Driven Jaynes–Cummings model with a Stark term and a Kerr term: bounds on ⟨a†a⟩

A doublet (σz = ±1, σ₊ = σ₋† = |↑⟩⟨↓|) couples to an untruncated oscillator a. In units of a's quantum,
H = a†a + 0.5σz + 0.1σz a†a + 0.2a†²a² + (aσ₊ + a†σ₋) + 0.25(σ₊ + σ₋).
Enclose ⟨a†a⟩ in the lowest of the states that H connects to |0,↓⟩ (no quanta).

Bounds are rounded outwards (lower ones down, upper ones up), and pivots are rounded down. Widths come from the printed numbers.

aσ₊ annihilates |0,↓⟩, and σ₊ and a†σ₋ alternately generate |0,↓⟩, |0,↑⟩, |1,↓⟩, |1,↑⟩, |2,↓⟩, …. In this chain d(n) = ⟨n|H|n⟩ and β(n) = ⟨n−1|H|n⟩², counting sites from 0.
|j,↓⟩: d(2j) = j − 0.5 − 0.1j + 0.2j(j−1) = 0.2j² + 0.7j − 0.5, β(2j) = j.
|j,↑⟩: d(2j+1) = j + 0.5 + 0.1j + 0.2j(j−1) = 0.2j² + 0.9j + 0.5, β(2j+1) = 0.0625.
Thus d = −0.5, 0.5, 0.4, 1.6, 1.7, 3.1, 3.4, 5, … and β = 0, 0.0625, 1, 0.0625, 2, 0.0625, 3, 0.0625, ….

The lowest state is a trial state for H + εa†a, whose lowest level therefore obeys E(ε) ≤ E(0) + ε⟨a†a⟩. So E(0) is needed from above, and E(±ε) from below. The state ψ = (50, −43, 40, −7, 4) has Σψ² = 6014 and Σdψ² = −1250 + 924.5 + 640 + 78.4 + 27.2 = 420.1, and the links subtract 2(2150√0.0625 + 1720√1 + 280√0.0625 + 28√2) ≥ 4734.19, so ⟨H⟩ ≤ (420.1 − 4734.19)/6014 ≤ −0.7173. Its own value of a†a, (1600 + 49 + 32)/6014 ≈ 0.280, is no bound.

For ε = 0.05, d(2j) = 0.2j² + 0.75j − 0.5 and d(2j+1) = 0.2j² + 0.95j + 0.5. For any weight q > 0, a link can lower the energy by at most qψ(n)² + (β/q)ψ(n−1)², by a completed square. So H ≥ diag R, with R(n) = d(n) − q(n) − β(n+1)/q(n+1) and q(0) = 0. The weights q(2j) = j and q(2j+1) = 1 give
R(2j) = 0.2j² + 0.75j − 0.5 − j − 0.0625 = 0.2j² − 0.25j − 0.5625,
R(2j+1) = 0.2j² + 0.95j + 0.5 − 1 − 1 = 0.2j² + 0.95j − 1.5.
Beyond site 4, R(n) ≥ R(6) = 0.4875 ≥ x = −0.7043, so there the pivots of H − x, eliminated inwards by p(n) = d(n) − x − β(n+1)/p(n+1), are at least q(n). From q(5) = 1, rounding down:
p(4): 2.5043 − 0.0625/1 → 2.4418
p(3): 2.3543 − 2/2.4418 → 1.5352
p(2): 1.1543 − 0.0625/1.5352 → 1.1135
p(1): 1.2043 − 1/1.1135 → 0.3062
p(0): 0.2043 − 0.0625/0.3062 → 0.0001
All are positive, so E(0.05) ≥ −0.7043.

For ε = −0.05, d(2j) = 0.2j² + 0.65j − 0.5 and d(2j+1) = 0.2j² + 0.85j + 0.5. The same q gives R(2j) = 0.2j² − 0.35j − 0.5625 and R(2j+1) = 0.2j² + 0.85j − 1.5. Beyond site 4, R(n) ≥ R(6) = 0.1875 ≥ x = −0.7325, and from q(5) = 1:
p(4): 2.3325 − 0.0625/1 → 2.27
p(3): 2.2825 − 2/2.27 → 1.4014
p(2): 1.0825 − 0.0625/1.4014 → 1.0379
p(1): 1.2325 − 1/1.0379 → 0.269
p(0): 0.2325 − 0.0625/0.269 → 0.0001
So E(−0.05) ≥ −0.7325.

Hence ⟨a†a⟩ ≥ (−0.7043 + 0.7173)/0.05 = 0.26 and ⟨a†a⟩ ≤ (−0.7173 + 0.7325)/0.05 = 0.304. With more digits in the energies, and ⟨a†a⟩ ≈ 0.282 as the scale:
last site kept | ε | lower | upper | width/⟨a†a⟩
2 | ±0.1 | 0.08 | 0.48 | 1.4
2 | ±0.01 | −1.38 | 1.95 | 12
2 | ±0.001 | −16.4 | 16.9 | 118
4 | ±0.1 | 0.251 | 0.316 | 0.23
4 | ±0.01 | 0.262 | 0.303 | 0.15
4 | ±0.001 | 0.11 | 0.46 | 1.2
8 | ±0.1 | 0.252 | 0.314 | 0.22
8 | ±0.01 | 0.2785 | 0.2847 | 0.022
8 | ±0.001 | 0.28126 | 0.28188 | 0.0022

The curvature −E″(0) ≈ 0.61 adds about 0.61|ε| to the width at small ε, while errors in the energies are divided by |ε|. From the row with last site 8 and ε = ±0.001, 0.28126 ≤ ⟨a†a⟩ ≤ 0.28188.